First stop band for sound in a laminate of four layers

Longitudinal waves cross an infinite laminate of period 1, obeying −(p u′)′ = λ w u with λ = (2πν)². Its layers have thicknesses d = 0.1, 0.2, 0.6 and 0.1, moduli p = 50, 2, 2 and 50, and densities w = 8, 12, 2 and 3. Bound the frequencies ν₁ and ν₂ at the edges of the first gap.

Bounds are rounded outwards (lower ones down, upper ones up). Percentages come from the printed numbers, and those after “at least” are rounded down.

The edges are the two lowest antiperiodic eigenvalues λⱼ = 1/xⱼ, and by Hadamard's theorem the period's transfer matrix has (2 + tr T)/4 = Π(1 − λxⱼ). A layer with r = d/p, m = wd and φ² = λrm multiplies (u, pu′) by [[cos φ, r sin φ/φ], [−λm sin φ/φ, cos φ]]. The running product T is a power series with exact rational coefficients, shown here cut short and rounded:

through layer | r | m | T₁₁ | T₁₂ | T₂₁ | T₂₂
1 | 0.002 | 0.8 | 1 − 0.0008λ + 1.0667×10⁻⁷λ² | 0.002 − 5.3333×10⁻⁷λ | −0.8λ + 0.00021333λ² | 1 − 0.0008λ + 1.0667×10⁻⁷λ²
2 | 0.1 | 2.4 | 1 − 0.2008λ + 0.0057174λ² | 0.102 − 0.0043205λ | −3.2λ + 0.19413λ² | 1 − 0.1256λ + 0.0026894λ²
3 | 0.3 | 1.2 | 1 − 1.3408λ + 0.16310λ² | 0.402 − 0.078361λ | −4.4λ + 1.0831λ² | 1 − 0.428λ + 0.043226λ²
4 | 0.002 | 0.3 | 1 − 1.3499λ + 0.16567λ² | 0.404 − 0.079337λ | −4.7λ + 1.4867λ² | 1 − 0.5489λ + 0.066875λ²

The full, unrounded product has
(2 + tr T)/4 ≈ 1 − 0.4747 λ + 0.0581364 λ² − 0.00278420 λ³ + 7.00177×10⁻⁵ λ⁴ − 1.08019×10⁻⁶ λ⁵ + …

The xⱼ are the Green's operator's eigenvalues, all positive, and Newton's identities give its traces sₙ = Σ xⱼⁿ:
s₁ = Σr Σm/4 = 0.404×4.7/4 = 0.4747
s₂ ≈ 0.4747 s₁ − 0.0581364 × 2 ≈ 0.109067
s₃ ≈ 0.4747 s₂ − 0.0581364 s₁ + 0.00278420 × 3 ≈ 0.0325294
s₄ ≈ 0.4747 s₃ − 0.0581364 s₂ + 0.00278420 s₁ − 7.00177×10⁻⁵ × 4 ≈ 0.0101425
s₅ ≈ 0.4747 s₄ − 0.0581364 s₃ + 0.00278420 s₂ − 7.00177×10⁻⁵ s₁ + 1.08019×10⁻⁶ × 5 ≈ 0.00319933

Since x₁ ≤ s₁, ν₁ ≥ 0.230 (Lyapunov, Krein). The ratio sₙ/sₙ₋₁ bounds x₁ from below, being a weighted mean of the xⱼ. Likewise the roots of (s₃ − xs₂)(s₅ − xs₄) = (s₄ − xs₃)² are Ritz values, and bound x₁ and x₂ from below. From these s₂ to s₅, x² − 0.39567x + 0.025015 ≈ 0, so x₁ ≥ 0.31667 and x₂ ≥ 0.0789. Each leaves less of s₅ for the other: x₁⁵ + x₂⁵ ≤ s₅, with x₂ ≤ x₁, gives x₁ ≤ 0.31691 and x₂ ≤ 0.109. The exact traces confirm all four. Without rounding, in terms of ν = 1/(2π√x), and ending at other traces, against a true gap of about 0.2508 (uncertified, from the roots of 2 + tr T):

last trace | ν₁ | ν₂ | share of the gap proved
1 | ≥ 0.230 | ≥ 0.326 | none
2 | [0.276, 0.333] | ≥ 0.329 | none
3 | [0.2816, 0.2915] | ≥ 0.373 | 32.5%
4 | [0.2825, 0.2840] | [0.421, 0.767] | 54.6%
5 | [0.28271, 0.28283] | [0.484, 0.567] | 80.2%
6 | [0.2827399, 0.2827465] | [0.517, 0.541] | 93.4%
7 | [0.2827414, 0.2827419] | [0.5294, 0.5351] | 98.3%
8 | [0.2827415, 0.2827416] | [0.5325, 0.5339] | 99.6%
9 | [0.2827415, 0.2827416] | [0.53329, 0.53363] | 99.9%

Nine traces take 24 ms and forbid 0.2827416 < ν < 0.53329, a band 61% as wide as its central frequency. By their upper bounds, the two edges supply at least 66% and 18% of s₁, and 97% and 2.1% of s₃. The travel time is Σ√(rm) ≈ 0.0400 + 0.490 + 0.600 + 0.0245, so Bragg's condition gives ν ≈ 0.433, inside the gap.